The saturation field of the spin-(3/2, ½, ½, 3/2) Heisenberg orthogonal-dimer chain

Each cell n ∈ ℤ has spins aₙ, bₙ, cₙ and dₙ of lengths 3/2, ½, ½ and 3/2 (ħ = 1), and

H = H₀ − h Sᶻ_total, with H₀ = Σₙ [aₙ·bₙ + aₙ·cₙ + bₙ·dₙ + cₙ·dₙ + 2 (bₙ·cₙ + dₙ·aₙ₊₁)].

Bracket h_sat, the least h at which the polarized state is a ground state.

Upper bounds are rounded up.

The polarized state has ⟨H₀⟩ = 4 × 3/4 + 2 × 1/4 + 2 × 9/4 = 8 per cell. A magnon (one spin lowered by a step) of momentum k costs an eigenvalue of h + T, where the Hermitian matrix T has

T_aa = −4, T_bb = −4, T_cc = −4, T_dd = −4, T_ab = 0.5√3, T_ac = 0.5√3, T_ad = 3 e^(−ik), T_bc = 1, T_bd = 0.5√3, T_cd = 0.5√3.

With u = cos k, det(h + T) = (h − 5)(h³ − 11h² + 28h + 9u − 9). This is h(h − 4)(h − 7)(h − 5) at k = 0 and (h − 1)(h − 5)(h² − 10h + 18) at k = π. Over all k, the largest root in h occurs at k = π. Below it a magnon lowers the energy, so h_sat ≥ h₁ = 5 + √7 ≈ 7.64575.

For each spin let ν = s − Sᶻ and β = S⁺/√(2s). Then, summing the quadratic form over sites, H = const + β†(h + T)β + V, with

V = Σₙ [ν(aₙ)ν(bₙ) + ν(aₙ)ν(cₙ) + ν(bₙ)ν(dₙ) + ν(cₙ)ν(dₙ) + 2 [ν(bₙ)ν(cₙ) + ν(dₙ)ν(aₙ₊₁)] + (h − 4) ν(aₙ)(ν(aₙ) − 1)/3 + (h − 4) ν(dₙ)(ν(dₙ) − 1)/3].

Every part is nonnegative at h₁, so h_sat = h₁ exactly.

For comparison, H is the sum of the translates of

K = a₁·b₁ + a₁·c₁ + b₁·d₁ + c₁·d₁ + 2 (b₁·c₁ + d₁·a₂) − h[(1/2) (aᶻ₁ + aᶻ₂) + bᶻ₁ + cᶻ₁ + dᶻ₁],

whose polarized state lies below all its states with 1, 2, 3 and 4 magnons beyond h ≈ 9.45605, 8.210, 7.085 and 6.238 respectively (no larger number needs more than the highest of these), so h_sat ≤ 9.457. Adding to K the best terms that cancel between translates gives 7.64576.

With coupling g on bₙ·cₙ + dₙ·aₙ₊₁, the cluster c₁…a₃ confirms each h₁ as h_sat to 0.00001:

g | h₁ | reached at
−2 | 4 | k = 0
0.5 | 4.5 | k = π
1 | (7 + √13)/2 ≈ 5.3028 | k = π
3 | (13 + √61)/2 ≈ 10.4051 | k = π
4 | 8 + 2√7 ≈ 13.2915 | k = π
6 | 11 + √67 ≈ 19.1854 | k = π